Extinction rate of an epidemic with a latent stage

Each site of an infinite chain is empty (0) or holds a particle (exposed, E, or infectious, I). Strings of adjacent sites change as follows:
I → 0 at rate 1
E → I at rate 1
I0 → IE and 0I → EI at rate 0.25 each
E → 0 at rate 1
Bound the gap α above the empty state: the supremum of the rates at which the mean particle number decays exponentially from every finite start.

Bounds are rounded outwards (lower ones down, upper ones up). Percentages come from the printed bounds.

Let [w] count the occurrences of a pattern w, with * for any site, and let a prime denote the expected rate of change. Empty sites can be eliminated, as in [E0] = [E] − [EE] − [EI]. Then
[E]′ = −2[E] + 0.5[I] − 0.25[EI] − 0.25[IE] − 0.5[II]
[I]′ = [E] − [I]
[EE]′ = −4[EE] + 0.25[E*I] − 0.25[EEI] − 0.25[EII] + 0.25[I*E] − 0.25[IEE] − 0.25[IIE]
[EI]′ = 0.25[I] + [EE] − 3.25[EI] − 0.25[II] + 0.25[I*I] − 0.25[IEI] − 0.25[III]
[IE]′ = 0.25[I] + [EE] − 3.25[IE] − 0.25[II] + 0.25[I*I] − 0.25[IEI] − 0.25[III]
[II]′ = [EI] + [IE] − 2[II]

Lower bounds. These equations need not close. It is enough to find a combination F, at least a multiple of the particle number, with F′ ≤ −γF in every finite configuration; then α ≥ γ.
- F = 11[E] + 15[I] has F′ = −7[E] − 9.5[I] − 2.75[EI] − 2.75[IE] − 5.5[II]. On the configurations E, I, EE, EI, IE, II, −F′/F is 0.64, 0.63, 0.64, 0.74, 0.74, 0.82. In general −F′ − 0.63F = 0.07[E] + 0.05[I] + 2.75[EI] + 2.75[IE] + 5.5[II] ≥ 0, so α ≥ 0.63.
- F = 23[E] + 30[I] − 3[EE] − 5[EI] − 5[IE] − 7[II] = 20[E] + 23[I] + 3[0E] + 5[0I] + 2[I0] has F′ = −16[E] − 21[I] + 2[EE] + 3.5[EI] + 3.5[IE] + 5[II] − 0.75[E*I] + 0.75[EEI] + 0.75[EII] − 0.75[I*E] − 2.5[I*I] + 0.75[IEE] + 2.5[IEI] + 0.75[IIE] + 2.5[III]. On the configurations E, I, EE, EI, IE, II, −F′/F is 0.70, 0.70, 0.70, 0.70, 0.70, 0.70. In general −F′ − 0.69F = 0.13[E] + 0.13[I] + 0.12[0I] + 0.07[EE] + 0.07[EI] + 0.05[I0] + 0.75[E0I] + 0.75[I0E] + 2.5[I0I] ≥ 0, so α ≥ 0.69.

Upper bounds. Ending the process once its particles span more than 2 sites only speeds the decay. The shapes E, I, EE, EI, IE, II then have the generator G = [[−2,1,0,0,0,0], [0,−1.5,0,0.25,0.25,0], [2,0,−4,1,1,0], [1,1,0,−3.25,0,1], [1,1,0,0,−3.25,1], [0,2,0,0,0,−2.5]]. The vector f = (13, 15, 20, 19, 19, 18) has −Gf = (11, 13, 16, 15.75, 15.75, 15) ≤ 0.867f, so α ≤ 0.867. Widths 1, 2, 3, 5, 7 with f optimized give 1.50, 0.856, 0.734, 0.7017, 0.700043 (the last in 2 s).

An F with F′ ≥ −γF likewise gives α ≤ γ. Linear programs over the patterns up to each length, verified in integers, give:
length | α ≥ | α ≤ | seconds
1 | 0.633 | 1.00 | 0.2
2 | 0.6987 | 0.747 | 0.2
3 | 0.69991 | 0.7093 | 0.3
4 | 0.699950 | 0.7019 | 0.6
5 | 0.699960 | 0.70038 | 14

So 0.699960 ≤ α ≤ 0.700043, a width of 0.012% of the upper bound. Counts of single sites reach 90% of the upper bound.